Bottom of the lowest band, from local energies, in a body-centred tetragonal lattice with space group I4̄

A particle in the infinite continuum has H = −∇² + V, where

V = C₁ − 0.4 C₂
C₁ = cos x cos z + cos y cos z
C₂ = cos(2x + y) sin z − cos(x − 2y) sin z

The coordinates are the phases bᵢ·r of the conventional cell's reciprocal basis, so ∇² = ∂x² + ∂y² + 0.75∂z², with energies in units of ħ²b₁²/2m. Reciprocal vectors G = (h, j, l) have integer entries with h + j + l even, and |G|² = h² + j² + 0.75l². Bound the least energy E₀, which is measured from V's mean.

Bounds are rounded outwards (lower ones down, upper ones up). Percentages come from the printed numbers.

Term by term V ≥ −(1×2 + 0.4×2) = −2.8, and subdividing the cell proves V ≥ v = −2.01. To improve on E₀ ≥ −2.01, write H = (∇ + ∇S)†·(∇ + ∇S) + ε, with S real and periodic. Here ε = V + ∇²S − |∇S|² is the local energy of exp(−S). The first term is nonnegative and annihilates exp(−S), so min ε ≤ E₀ ≤ max ε (Barta).

Build S from C₁ and C₂. Each symmetrized wave C below has −∇²C = tC, so its coefficient in ∇Cᵢ·∇Cⱼ is that in CᵢCⱼ times (tᵢ + tⱼ − t)/2.

wave | t | size at most
C₁ | 1.75 | 2
C₂ | 5.75 | 2
C₃ = cos x cos y | 2 | 1
C₄ = cos 2z | 3 | 1
C₅ = cos 2x + cos 2y | 4 | 2
C₆ = cos x cos y cos 2z | 5 | 1
C₇ = sin x sin y sin 2z | 5 | 1
C₈ = cos 2x cos 2z + cos 2y cos 2z | 7 | 2
C₉ = cos 2x sin 2z − cos 2y sin 2z | 7 | 2
C₁₀ = cos(3x − y) + cos(x + 3y) | 10 | 2
C₁₁ = sin 2x sin 2y sin 2z | 11 | 1
C₁₂ = cos(3x + y) sin 2z − cos(x − 3y) sin 2z | 13 | 2
C₁₃ = cos(3x − y) cos 2z + cos(x + 3y) cos 2z | 13 | 2
C₁₄ = cos(4x + 2y) + cos(2x − 4y) | 20 | 2
C₁₅ = cos(4x + 2y) cos 2z + cos(2x − 4y) cos 2z | 23 | 2

C₁² = 1/2 + C₃ + (1/2) C₄ + (1/4) C₅ + C₆ + (1/4) C₈, so |∇C₁|² = 7/8 + (3/4) C₃ + (1/8) C₄ − (1/16) C₅ − (3/4) C₆ − (7/16) C₈
C₁C₂ = −(1/2) C₇ + (1/4) C₉ − (1/2) C₁₁ + (1/4) C₁₂, so ∇C₁·∇C₂ = −(5/8) C₇ + (1/16) C₉ + (7/8) C₁₁ − (11/16) C₁₂
C₂² = 1/2 − (1/2) C₄ − (1/2) C₁₀ + (1/2) C₁₃ + (1/4) C₁₄ − (1/4) C₁₅, so |∇C₂|² = 23/8 − (17/8) C₄ − (3/8) C₁₀ − (3/8) C₁₃ − (17/16) C₁₄ + (23/16) C₁₅

For S = s₁C₁ + s₂C₂, ε has mean −0.875 s₁² − 2.875 s₂², and its terms include C₁ times 1 − 1.75 s₁ and C₂ times −0.4 − 5.75 s₂.

The coefficients 4/7 and −8/115 would make ∇²S cancel V. Tuned for a term-by-term estimate, S = 0.44 C₁ − 0.069 C₂ gives
ε = −0.183087875 + 0.23 C₁ − 0.00325 C₂ − 0.1452 C₃ − 0.014082875 C₄ + 0.0121 C₅ + 0.1452 C₆ − 0.03795 C₇ + 0.0847 C₈ + 0.003795 C₉ + 0.001785375 C₁₀ + 0.05313 C₁₁ − 0.041745 C₁₂ + 0.001785375 C₁₃ + 0.0050585625 C₁₄ − 0.0068439375 C₁₅.
The waves add up to at most 1.1777 in size, so E₀ ≥ −1.361.

Tuned for the true minimum, S = 0.42 C₁ − 0.047 C₂ gives
ε = −0.160700875 + 0.265 C₁ − 0.12975 C₂ − 0.1323 C₃ − 0.017355875 C₄ + 0.011025 C₅ + 0.1323 C₆ − 0.024675 C₇ + 0.077175 C₈ + 0.0024675 C₉ + 0.000828375 C₁₀ + 0.034545 C₁₁ − 0.0271425 C₁₂ + 0.000828375 C₁₃ + 0.0023470625 C₁₄ − 0.0031754375 C₁₅.
Subdivision proves −0.662 ≤ ε ≤ 0.54 everywhere.

Since min ε is concave in S, it can be maximized numerically, and then proved by subdivision. The listed waves join S in order of their terms' sizes in the last ε above. The shortfall is measured from the upper end of −0.3124 ≤ E₀ ≤ −0.3123, which Ritz's method and a Schur complement give in 448 fully symmetric functions (the ground state is positive, so it has that symmetry).

waves in S | rounded coefficients of C₁, C₂ | E₀ ≥ | relative shortfall | time
C₁ and C₂ | 0.41, −0.047 | −0.662 | 112% | 43 ms
+ C₃, C₈ | 0.49, −0.059 | −0.468 | 50% | 0.2 s
+ C₆, C₁₁, C₁₂ | 0.53, −0.070 | −0.400 | 28% | 1.3 s
+ C₄, C₅, C₇, C₉, C₁₀, C₁₃, C₁₄, C₁₅ | 0.54, −0.066 | −0.390 | 25% | 0.7 s
+ 15 more from the previous row's ε | 0.56, −0.066 | −0.343 | 9.8% | 0.9 s

Add one wave to C₁ and C₂ and optimize again, for six of the 13 others. C₃ with a rounded coefficient of −0.067 gives E₀ ≥ −0.546 (removing 33% of the shortfall), C₆ with 0.033 gives −0.538 (35%) and C₈ with 0.019 gives −0.510 (43%). C₇, C₁₁ and C₁₂ each remove little or nothing.

Second-order perturbation theory gives −1²×(1/2)/1.75 − 0.4²×(1/2)/5.75 ≈ −0.2996, which is provably too high, by about 4.1% of |E₀|.